A particle in a polyiamond of 19 triangles

·· ·· ·· ▲A ▼B ▲C ▼D ▲E
·· ▼F ▲G ▼H ▲I ▼J ▲K ··
·· ▲L ▼M ▲N ▼O ▲P ·· ··
▲Q ▼R ·· ▼S ·· ·· ·· ··

These equilateral triangles of side 1 are joined along their common edges. Bound the lowest eigenvalue λ₁ of the continuum −∇² with hard walls. Which corners limit the accuracy?

Bounds are rounded outwards (lower ones down, upper ones up), and the tabulated levels μ are rounded down. Gaps come from the printed bounds.

The area is 19√3/4, so Faber–Krahn gives λ₁ ≥ 2.208. Along the three lattice directions, chord lengths ℓ are at most (4, 3, 3) in A, G, H, I, M, N and O; (4, 3, 2) in B, C and J; (4, 3, 1) in D, L and S. Each chord costs at least π²/ℓ², |∇ψ|² is 2/3 of the three squared derivatives' sum, and no triangle, listed or not, has a smaller Σ1/ℓ² than the first, so λ₁ ≥ (2π²/3)(1/16 + 1/9 + 1/9) ≥ 1.873.

Crouzeix–Raviart functions are linear on each triangle and match only at edge midpoints. Their lowest level μ obeys μu = 16u − 4s, where s sums u over the other edges of an edge's two triangles. By Collatz–Wielandt, the largest s/u for any positive u on the 20 inner edges bounds μ from below:

edge | u | s | s/u ≤
AB | 29 | 62 + 35 = 97 | 3.345
AH | 62 | 29 + 83 + 96 = 208 | 3.355
BC | 35 | 29 + 31 + 58 = 118 | 3.372
CD | 31 | 35 + 58 + 10 = 103 | 3.323
CJ | 58 | 35 + 31 + 86 + 43 = 195 | 3.363
DE | 10 | 31 | 3.100
FG | 47 | 83 + 75 = 158 | 3.362
GH | 83 | 62 + 47 + 75 + 96 = 280 | 3.374
GM | 75 | 47 + 83 + 49 + 74 = 253 | 3.374
HI | 96 | 62 + 83 + 86 + 93 = 324 | 3.375
IJ | 86 | 58 + 96 + 93 + 43 = 290 | 3.373
IO | 93 | 96 + 86 + 79 + 51 = 312 | 3.355
JK | 43 | 58 + 86 = 144 | 3.349
LM | 49 | 75 + 16 + 74 = 165 | 3.368
LR | 16 | 49 + 5 = 54 | 3.375
MN | 74 | 75 + 49 + 79 + 46 = 249 | 3.365
NO | 79 | 93 + 74 + 46 + 51 = 264 | 3.342
NS | 46 | 74 + 79 = 153 | 3.327
OP | 51 | 93 + 79 = 172 | 3.373
QR | 5 | 16 | 3.200

So μ ≥ 16 − 4×27/8 = 5/2, from HI and LR. Liu's bound 1/λ₁ ≤ 1/μ + (0.1893h)² allows for what such functions miss on triangles of side h. With h = 1 it gives λ₁ ≥ 2.294. From above, take a continuous piecewise linear ψ with these values on the lattice with h = 1/2, where dots lie on the wall:

                 ·   ·   ·   ·   ·
               ·   8   8   4   1   ·
     ·   ·   ·  12  15  10   ·   ·   ·
       ·   6  14  19  14   5   ·
         ·  12  18  15   ·   ·   ·
       ·   5  11  12   6   ·
     ·   1   ·   5   ·   ·   ·
   ·   0   ·   ·   ·
 ·   ·   ·       ·

With Σψ² = 2473 and Σψψ′ = 5723 over neighbouring pairs, λ₁ ≤ 32(7419 − 5723)/(7419 + 5723) ≤ 4.130. On finer meshes, the same two methods give:

h | edges | μ | lower | upper | gap/upper | time
1/2 | 97 | 3.1527 | 3.066 | 4.124 | 26% | 9 ms
1/4 | 422 | 3.3878 | 3.362 | 3.731 | 9.9% | 20 ms
1/8 | 1756 | 3.4788 | 3.472 | 3.609 | 3.8% | 40 ms
1/16 | 7160 | 3.51473 | 3.513 | 3.566 | 1.5% | 0.3 s (also bounding λ₂ to λ₅)

The finest mesh also proves λ₂ ≥ ρ = 6.57. For a normalized trial state u of energy Λ < ρ and a field σ with div σ = −Λu, let η² = ∫|σ − ∇u|². Lehmann–Goerisch gives 1/λ₁ ≤ 1/Λ + ρη²/(Λ²(ρ − Λ)).

degree | triangles | η² | lower | upper Λ | gap/upper | time
2 | 76 | 0.096 | 3.40 | 3.61 | 5.8% | 10 ms
4 | 76 | 0.024 | 3.502 | 3.554 | 1.5% | 20 ms
2 | 196, graded | 0.0144 | 3.520 | 3.55202 | 0.90% | 20 ms
4 | 316, graded | 0.0001132 | 3.53901 | 3.5392651 | 0.0072% | 50 ms

At a corner of angle θ, ψ grows as r to the power 180°/θ. With degree 4 and no grading, the small triangles that touch singular corners hold these shares of η²:

corner shared by | angle | exponent | share
IJKOP | 300° | 3/5 | 51.9%
LMNRS | 300° | 3/5 | 18.1%
CDEJK | 300° | 3/5 | 13.6%
AFGH | 240° | 3/4 | 7.3%
NOPS | 240° | 3/4 | 4.4%
FGLM | 240° | 3/4 | 4.3%
the other three together | – | – | 0.1%

The rest of the mesh holds 0.3%.